A lower bound from overlapping impurity models for a 16-site piece of the square lattice in the attractive Hubbard model

The sites, with one orbital each, lie on a square grid:

 1   2   3
 4   5   6   7   8
 9  10  11  12  13
        14  15  16

The 23 nearest-neighbour bonds are 1–2–3, 4–5–6–7–8, 9–10–11–12–13, 14–15–16, 1–4, 2–5, 3–6, 4–9, 5–10, 6–11, 7–12, 8–13, 11–14, 12–15 and 13–16. The Hamiltonian is H = −t Σ hᵢⱼ + U Σ nᵢ↑nᵢ↓, where hᵢⱼ = Σσ (c†ᵢσ cⱼσ + h.c.) hops along a bond. Here t = 1 and U = −3, so energies are in units of t.

We bound E₀, the lowest energy of this finite lattice model with 16 electrons, by writing H as small impurity models plus free electrons.

Bounds are rounded outwards (lower ones down, upper ones up). Gaps and their percentages come from the printed numbers.

The one-electron levels are ±3.132, ±2.518, ±1.599, ±1.530, ±1.252, ±0.584, ±0.213 and 0 (twice), so 16 free electrons leave an open shell, with two in the two orbitals at 0. The best determinant found gives −35.685 and a matrix-product state of bond dimension 320 gives E₀ ≤ −36.738. The difference, 1.053, serves as the correlation energy.

Let P be the spin-summed density matrix of free electrons at a temperature τ. For τ = 0.7, the best of seven tried for single sites, the chemical potential is 0.00 and the occupations, each rounded from its full value, are 1.98, 1.95, 1.82, 1.80, 1.71, 1.39, 1.15, 1.00 (×2), 0.85, 0.61, 0.29, 0.20, 0.18, 0.05 and 0.02. In P, site i is tied to just one other orbital, its bath fᵢ ∝ Σ Pᵢⱼcⱼ over j ≠ i. Since −3n↑n↓ = −1.5(n − 1)² − 1.5(n − 1), we take from H, for each site, the two-orbital piece −1.5(nᵢ − 1)² − vΣσ(c†ᵢσfᵢσ + h.c.), with fᵢ normalized. What remains has no interaction, and the lowest energies of all the parts add up to a lower bound, although the fᵢ overlap. A piece's lowest energy is −0.75 − √(0.5625 + 4v²). Below, fᵢ is row i of 100P, rounded and without its smallest entries, for the first of the equivalent sites; v is tuned; and the slack is the piece's mean in the symmetry-averaged trial state less its bound.

sites | fᵢ ∝ | v | energy ≥ | slack
1, 16 | 44c₂ + 44c₄ − 11c₁₀ − 10c₆ + 3c₁₂ + 2c₁₄ | 0.52 | −2.0323 | 0.123
2, 15 | 45c₃ + 44c₁ + 34c₅ − 10c₉ − 7c₁₁ − 6c₇ + 2c₁₃ + 2c₁₅ | 0.51 | −2.0161 | 0.141
3, 14 | 45c₂ + 42c₆ − 10c₄ − 9c₁₀ − 5c₁₂ − 3c₈ − 2c₁₄ + 2c₁₆ | 0.47 | −1.9526 | 0.146
4, 13 | 44c₁ + 44c₉ + 34c₅ − 10c₃ − 8c₁₁ + 2c₁₅ | 0.51 | −2.0161 | 0.141
5, 12 | 36c₁₀ + 34c₂ + 34c₄ + 33c₆ − 7c₁₂ − 5c₁₄ + 3c₁₆ − 2c₈ | 0.45 | −1.9216 | 0.194
6, 11 | 42c₃ + 39c₇ + 33c₅ + 33c₁₁ − 10c₁ − 8c₉ − 8c₁₃ − 7c₁₅ | 0.54 | −2.0649 | 0.164
7, 10 | 44c₈ + 39c₆ + 36c₁₂ − 11c₁₆ − 9c₁₀ − 9c₁₄ − 6c₂ | 0.52 | −2.0323 | 0.143
8, 9 | 44c₇ + 44c₁₃ − 10c₁₅ − 8c₁₁ − 3c₃ − 2c₅ + 2c₉ | 0.46 | −1.9370 | 0.144

The 16 pieces add up to at least −31.9458. H's one-body matrix less theirs has eigenvalues e = ±1.7565, ±1.1793, ±0.4188, ±0.3595, ±0.2131, ±0.0058, ±0.0016 and ±0.0014, and the remainder is Σ e(n − 1) over those orbitals. With 16 electrons Σ e(n − 1) is at least −7.872, so E₀ ≥ −7.872 − 31.9458 = −39.8178. The 16 pieces' slacks add up to 2.392, which is 78% of the 3.0798 between this and the upper bound.

With P unrounded, τ sets how far the baths reach. A piece can also be a bond with its baths (orthogonalized to it and each other), any one-body terms and tuned shares of U. Each bound is found and verified in about 0.1 s for sites and 1.1 s for bonds, and gaps are shares of the correlation energy.

τ | neighbours' share of Σ Pᵢⱼ², i ≠ j | E₀ ≥ from 16 sites | gap | E₀ ≥ from 23 bonds | gap
0.1 | 81% | −41.305 | 434% | −39.692 | 281%
0.2 | 85% | −40.678 | 374% | −39.264 | 240%
0.3 | 88% | −40.259 | 334% | −38.911 | 206%
0.5 | 93% | −39.862 | 297% | −38.500 | 167%
0.7 | 96% | −39.800 | 291% | −38.328 | 151%
1 | 98% | −39.961 | 306% | −38.286 | 147%
2 | 99.7% | −40.464 | 354% | −38.497 | 167%

Without baths, the bounds and gaps are −45.656 (847%) for sites, −43.773 (668%) for bonds and −41.760 (477%) for triples. At best, −38.286 ≤ E₀ ≤ −36.738. At other U, the best of those temperatures give:

U | best determinant | E₀ ≤ | τ | E₀ ≥ from sites | gap | τ | E₀ ≥ from bonds | gap
−1 | −25.855 | −26.082 | 0.3 | −27.301 | 537% | 0.2 | −26.831 | 330%
−2 | −30.401 | −31.102 | 0.5 | −33.436 | 333% | 0.5 | −32.453 | 193%
−4 | −41.661 | −42.880 | 1 | −46.357 | 285% | 1 | −44.470 | 130%
−8 | −69.463 | −70.581 | 2 | −73.906 | 297% | 2 | −71.823 | 111%